H₄³⁺ as a long rectangle: a two-sided bound from Temple's inequality, with the next level bounded by Sturmians

An electron moves around these fixed nuclei, with positions (x, y, z) in bohr:
  1: charge 1 at (2.8, 1.4, 0)
  2: charge 1 at (2.8, −1.4, 0)
  3: charge 1 at (−2.8, 1.4, 0)
  4: charge 1 at (−2.8, −1.4, 0)
E is the ground-state energy. In atomic units, without the constant repulsion between the nuclei, H = −∇²/2 + V, where V is the sum over the nuclei of −(charge)/(distance from the nucleus). Write Δ for ∇².
A variational calculation with many Gaussians gives E ≈ −1.3013 (computed). It guides the search, but the proof does not rely on it. The task is to bound E from both sides, without a basis set. Proved bounds are rounded outwards at each step, and the window comes from the printed bounds.

Let E₁ be the next level among states that are even in x, y and z, as the lowest one is. On these states (H − E)(H − E₁) ≥ 0, as no level lies between. For a trial state with mean ⟨H⟩ < E₁ and variance σ² = ⟨H²⟩ − ⟨H⟩², that gives
  ⟨H⟩ − σ²/(E₁ − ⟨H⟩) ≤ E ≤ ⟨H⟩ (Temple's inequality).
E₁ may be replaced by a proved lower bound that is still above ⟨H⟩, but not by a variational estimate, which is too high. So first bound E₁ from below.

Let T = (k² − ∇²)/2. By the Birman–Schwinger principle, H has as many levels below −k²/2 as −kT⁻¹V has eigenvalues above k. For one nucleus of charge Z, that operator's eigenvalues are Z/n, and its eigenfunctions are the Sturmians of shell n, which are hydrogen-like orbitals that all have the exponent k. Keep the shells n ≤ N on each nucleus, and raise its other eigenvalues to Z/(N + 1). In the inner product ⟨f|T|g⟩, that gives
  −kT⁻¹V ≤ C + F,
where the number C is the sum of Z/(N + 1) over the nuclei, and F is the sum of Z(1/n − 1/(N + 1)) times the projection on each shell that is kept. F has finite rank, so its eigenvalues are those of a small matrix of the Sturmians' overlaps. These are polynomials times exponentials, such as (1 + kR) exp(−kR) for two 1s Sturmians a distance R apart. If C plus F's second largest eigenvalue on these states is at most k, then E₁ ≥ −k²/2. Here are the smallest such k, rounded up, as shells are added:
  N | size of the matrix | C | k | F's two largest eigenvalues | −k²/2, rounded down
  1 | 1 | 2.000 | 2.01 | 0.512 and no other | −2.03
  2 | 4 | 1.333 | 1.58 | 0.727, 0.243 | −1.25
  3 | 10 | 1.000 | 1.4 | 0.904, 0.394 | −0.98
At k = 1.4, the condition was verified in interval arithmetic, which proves E₁ ≥ −0.98.

Terms that are alike share a coefficient, and are written as sums:
  Σ is over all the nuclei
  Σ_K is over the pairs (1, 2) and (3, 4), 2.8 apart
  Σ_L is over the pairs (1, 3) and (2, 4), 5.6 apart
  Σ_M is over the pairs (1, 4) and (2, 3), 6.3 apart
Inside a sum, a is the electron's distance from the first nucleus and b from the second. So |∇a| = 1 and Δa = 2/a, and c = ∇a·∇b is the cosine of the angle between the directions to the two nuclei. Also r² = x² + y² + z².

Now take ψ = P, with P a combination of Slater-like functions, so that Hψ = VP − ΔP/2. The variance is the mean square of Hψ/ψ − ⟨H⟩, the deviation of the local energy. The tables of regions show where that is large, but do not steer the search. Each round scans a fixed list of functions, with exponents and constants sized from the variational calculation, skipping any that are nearly combinations of those in use. Of the candidates that do not raise ⟨H⟩ too far, it keeps the one that gives the least σ². The others shown are sampled afterwards, favouring a low σ² or ⟨H⟩ but leaving out near-ties with the one kept. These rounds are only computed, and the last state is then treated rigorously.

Using the computed E, draw an exponent at random near 0.9√(−2E), and round it. Start with equal orbitals on all the nuclei, P = Σ(exp(−1.5a)).
Then ⟨H⟩ ≈ −1.184 and σ² ≈ 0.48. Temple's correction is about 0.48/0.20 ≈ 2.4.

Round 1. The variance comes from these regions:
  region | probability | share of σ² | mean deviation there
  within 1 of a nucleus | 53% | 86% | 0.3
  in between | 46% | 14% | −0.35
  over 3 from every nucleus | 1% | under 0.5% | −0.37
Some of the candidates have these Laplacians:
  f = Σ_K(b exp(−1.5a) + a exp(−1.5b)), Δf = Σ_K((2/b − 3b/a + 2.25b − 3c) exp(−1.5a) + (2/a − 3a/b + 2.25a − 3c) exp(−1.5b)).
  f = Σ(a exp(−1.5a)), Δf = Σ((2/a − 6 + 2.25a) exp(−1.5a)).
  f = Σ_K((a + b) exp(−0.75a − 0.75b)), Δf = Σ_K((2/a + 2/b − 6 − 1.5a/b − 1.5b/a + 1.125a + 1.125b − 3c + 1.125ac + 1.125bc) exp(−0.75a − 0.75b)).
With the coefficients that minimize σ² for each of the 82 candidates, the results include:
  function | its coefficient | ⟨H⟩ | σ²
  Σ_K(b exp(−1.5a) + a exp(−1.5b)) | no gain (meaning under about 1%)
  Σ(a exp(−1.5a)) | 0.53 | −1.2761 | 0.0223
  Σ_M(exp(−1.5b)/(5 + a) + exp(−1.5a)/(5 + b)) | −19 | −1.1979 | 0.469
  Σ_K((a + b) exp(−0.75a − 0.75b)) | 1.9 | −1.2923 | 0.00816
Keep Σ_K((a + b) exp(−0.75a − 0.75b)). Rounded, P = Σ(exp(−1.5a)) + 2 Σ_K((a + b) exp(−0.75a − 0.75b)).
Then ⟨H⟩ ≈ −1.292 and σ² ≈ 0.0083. Temple's correction is about 0.0083/0.31 ≈ 0.027.

Round 2. The variance comes from these regions:
  region | probability | share of σ² | mean deviation there
  within 1 of a nucleus | 30% | 29% | −0.06
  in between | 67% | 66% | 0.03
  over 3 from every nucleus | 3% | 5% | 0.04
Some of the candidates have these Laplacians:
  f = Σ_M((a + b)² exp(−0.75a − 0.75b)), Δf = Σ_M((4(a + b)/a − 1.5(a + b)²/a + 4(a + b)/b − 1.5(a + b)²/b + 4(1 + c) − 6(1 + c)(a + b) + 1.125(1 + c)(a + b)²) exp(−0.75a − 0.75b)).
  f = Σ_K((a − b) exp(−1.5a) + (b − a) exp(−1.5b)), Δf = Σ_K((2/a − 2/b − 6 + 3b/a + 2.25a − 2.25b + 3c) exp(−1.5a) + (−2/a + 2/b − 6 + 3a/b − 2.25a + 2.25b + 3c) exp(−1.5b)).
  f = Σ_M(ab exp(−a − b)), Δf = Σ_M((2a/b + 2b/a − 4a − 4b + 2c + 2ab − 2ac − 2bc + 2abc) exp(−a − b)).
  f = Σ_M(exp(−0.3a − 1.2b) + exp(−1.2a − 0.3b)), Δf = Σ_M((−0.6/a − 2.4/b + 0.09(17 + 8c)) exp(−0.3a − 1.2b) + (−2.4/a − 0.6/b + 0.09(17 + 8c)) exp(−1.2a − 0.3b)).
With the coefficients that minimize σ² for each of the 81 candidates, the results include:
  function | its coefficient | ⟨H⟩ | σ²
  Σ_M((a + b)² exp(−0.75a − 0.75b)) | 0.16 | −1.2957 | 0.00670
  Σ_K((a − b) exp(−1.5a) + (b − a) exp(−1.5b)) | 0.12 | −1.2930 | 0.00517
  Σ_M(ab exp(−a − b)) | 3.2 | −1.2961 | 0.00671
  Σ_M(exp(−0.3a − 1.2b) + exp(−1.2a − 0.3b)) | 10 | −1.2995 | 0.00328
Keep Σ_M(exp(−0.3a − 1.2b) + exp(−1.2a − 0.3b)). Rounded, P = Σ(exp(−1.5a)) + 3 Σ_K((a + b) exp(−0.75a − 0.75b)) + 10 Σ_M(exp(−0.3a − 1.2b) + exp(−1.2a − 0.3b)).
Then ⟨H⟩ ≈ −1.299 and σ² ≈ 0.0033. Temple's correction is about 0.0033/0.32 ≈ 0.010.

Round 3. The variance comes from these regions:
  region | probability | share of σ² | mean deviation there
  within 1 of a nucleus | 30% | 46% | −0.03
  in between | 67% | 50% | 0.015
  over 3 from every nucleus | 3% | 4% | 0.01
Some of the candidates have these Laplacians:
  f = Σ_M(b² exp(−1.5a) + a² exp(−1.5b)), Δf = Σ_M((6 − 3b²/a + 2.25b² − 6bc) exp(−1.5a) + (6 − 3a²/b + 2.25a² − 6ac) exp(−1.5b)).
  f = z² exp(−2√(5 + r²)), Δf = (2 + 4r²z²/(5 + r²) + 2r²z²/((5 + r²)√(5 + r²)) − 14z²/√(5 + r²)) exp(−2√(5 + r²)).
  f = Σ_K((a + b)² exp(−0.75a − 0.75b)), Δf = Σ_K((4(a + b)/a − 1.5(a + b)²/a + 4(a + b)/b − 1.5(a + b)²/b + 4(1 + c) − 6(1 + c)(a + b) + 1.125(1 + c)(a + b)²) exp(−0.75a − 0.75b)).
With the coefficients that minimize σ² for each of the 80 candidates, the results include:
  function | its coefficient | ⟨H⟩ | σ²
  Σ_M(b² exp(−1.5a) + a² exp(−1.5b)) | −0.062 | −1.2997 | 0.00275
  Σ_L(exp(−1.5b)/(5 + a) + exp(−1.5a)/(5 + b)) | −11 | −1.3003 | 0.00150
  z² exp(−2√(5 + r²)) | no gain
  Σ_K((a + b)² exp(−0.75a − 0.75b)) | −0.14 | −1.2997 | 0.00274
  Σ_L(exp(−1.5b)/(1 + a) + exp(−1.5a)/(1 + b)) | −6.7 | −1.3004 | 0.00140
Keep Σ_L(exp(−1.5b)/(1 + a) + exp(−1.5a)/(1 + b)). Rounded, P = Σ(exp(−1.5a)) + 0.45 Σ_K((a + b) exp(−0.75a − 0.75b)) + 5 Σ_M(exp(−0.3a − 1.2b) + exp(−1.2a − 0.3b)) − 6.7 Σ_L(exp(−1.5b)/(1 + a) + exp(−1.5a)/(1 + b)).
Then ⟨H⟩ ≈ −1.3004 and σ² ≈ 0.0014. Temple's correction is about 0.0014/0.32 ≈ 0.0044.

Round 4. The variance comes from these regions:
  region | probability | share of σ² | mean deviation there
  within 1 of a nucleus | 31% | 23% | −0.015
  in between | 66% | 74% | 0.006
  over 3 from every nucleus | 3% | 3% | 0.019
Some of the candidates have these Laplacians:
  f = Σ_K(ab exp(−2a − 2b)), Δf = Σ_K((2a/b + 2b/a − 8a − 8b + 2c + 8ab − 4ac − 4bc + 8abc) exp(−2a − 2b)).
  f = Σ_L(b exp(−1.5a) + a exp(−1.5b)), Δf = Σ_L((2/b − 3b/a + 2.25b − 3c) exp(−1.5a) + (2/a − 3a/b + 2.25a − 3c) exp(−1.5b)).
  f = Σ_K(exp(−0.75a − 0.75b)/(a + b)), Δf = Σ_K((−1.5/(a(a + b)) − 1.5/(b(a + b)) + 1.125(1 + c)/(a + b) − 2/(a(a + b)²) − 2/(b(a + b)²) + 3(1 + c)/(a + b)² + 4(1 + c)/(a + b)³) exp(−0.75a − 0.75b)).
  f = z² exp(−1.5√(2 + r²))/(2 + r²), Δf = (2/(2 + r²) − 10.5z²/((2 + r²)√(2 + r²)) − 14z²/(2 + r²)² + 2.25r²z²/(2 + r²)² + 7.5r²z²/((2 + r²)²√(2 + r²)) + 8r²z²/(2 + r²)³) exp(−1.5√(2 + r²)).
  f = Σ_L((a + b)² exp(−0.75a − 0.75b)), Δf = Σ_L((4(a + b)/a − 1.5(a + b)²/a + 4(a + b)/b − 1.5(a + b)²/b + 4(1 + c) − 6(1 + c)(a + b) + 1.125(1 + c)(a + b)²) exp(−0.75a − 0.75b)).
With the coefficients that minimize σ² for each of the 78 candidates, the results include:
  function | its coefficient | ⟨H⟩ | σ²
  Σ_K(ab exp(−2a − 2b)) | 5.2 | −1.30093 | 4.97×10⁻⁴
  Σ_L(b exp(−1.5a) + a exp(−1.5b)) | −0.039 | −1.30042 | 0.00136
  Σ_K(exp(−0.75a − 0.75b)/(a + b)) | 0.88 | −1.30062 | 9.39×10⁻⁴
  z² exp(−1.5√(2 + r²))/(2 + r²) | no gain
  Σ_L((a + b)² exp(−0.75a − 0.75b)) | no gain
Keep Σ_K(ab exp(−2a − 2b)). Rounded, P = Σ(exp(−1.5a)) + 0.47 Σ_K((a + b) exp(−0.75a − 0.75b)) + 4.7 Σ_M(exp(−0.3a − 1.2b) + exp(−1.2a − 0.3b)) − 6.05 Σ_L(exp(−1.5b)/(1 + a) + exp(−1.5a)/(1 + b)) + 5 Σ_K(ab exp(−2a − 2b)).
Then ⟨H⟩ ≈ −1.3009 and σ² ≈ 5.1×10⁻⁴. Temple's correction is about 5.1×10⁻⁴/0.32 ≈ 0.0016.

Round 5. The variance comes from these regions:
  region | probability | share of σ² | mean deviation there
  within 1 of a nucleus | 32% | 28% | 0.001
  in between | 66% | 65% | −0.001
  over 3 from every nucleus | 2% | 7% | 0.010
Some of the candidates have these Laplacians:
  f = Σ(a³ exp(−1.5a)), Δf = Σ((12a − 12a² + 2.25a³) exp(−1.5a)).
  f = Σ_L(exp(−0.3a − 1.2b) + exp(−1.2a − 0.3b)), Δf = Σ_L((−0.6/a − 2.4/b + 0.09(17 + 8c)) exp(−0.3a − 1.2b) + (−2.4/a − 0.6/b + 0.09(17 + 8c)) exp(−1.2a − 0.3b)).
  f = x² exp(−2√(5 + r²)), Δf = (2 + 4r²x²/(5 + r²) + 2r²x²/((5 + r²)√(5 + r²)) − 14x²/√(5 + r²)) exp(−2√(5 + r²)).
  f = Σ_L(exp(−0.75a − 0.75b)), Δf = Σ_L((−1.5/a − 1.5/b + 1.125 + 1.125c) exp(−0.75a − 0.75b)).
With the coefficients that minimize σ² for each of the 76 candidates, the results include:
  function | its coefficient | ⟨H⟩ | σ²
  Σ(a³ exp(−1.5a)) | −0.0017 | −1.30092 | 4.88×10⁻⁴
  Σ_L(exp(−0.3a − 1.2b) + exp(−1.2a − 0.3b)) | 0.79 | −1.30114 | 3.33×10⁻⁴
  x² exp(−2√(5 + r²)) | −0.85 | −1.30097 | 4.46×10⁻⁴
  Σ_L(exp(−0.75a − 0.75b)) | 1.1 | −1.30104 | 3.82×10⁻⁴
Keep Σ_L(exp(−0.3a − 1.2b) + exp(−1.2a − 0.3b)). Rounded, P = Σ(exp(−1.5a)) + 0.42 Σ_K((a + b) exp(−0.75a − 0.75b)) + 3.5 Σ_M(exp(−0.3a − 1.2b) + exp(−1.2a − 0.3b)) − 6.27 Σ_L(exp(−1.5b)/(1 + a) + exp(−1.5a)/(1 + b)) + 5 Σ_K(ab exp(−2a − 2b)) + 0.8 Σ_L(exp(−0.3a − 1.2b) + exp(−1.2a − 0.3b)).
Then ⟨H⟩ ≈ −1.3011 and σ² ≈ 3.3×10⁻⁴. Temple's correction is about 3.3×10⁻⁴/0.32 ≈ 0.0010.
One more round finds a smaller σ², but it is below the search's preset floor on σ², so that state is not kept, and the search stops.

For the last state kept, integration with interval arithmetic on boxes, with separate bounds at the nuclei and far away, gives −1.30123 ≤ ⟨H⟩ ≤ −1.30105 and σ² ≤ 3.38×10⁻⁴. Temple's correction is at most 3.38×10⁻⁴/0.321 ≤ 0.00106, which proves −1.30229 ≤ E ≤ −1.30105, a window of 0.0012.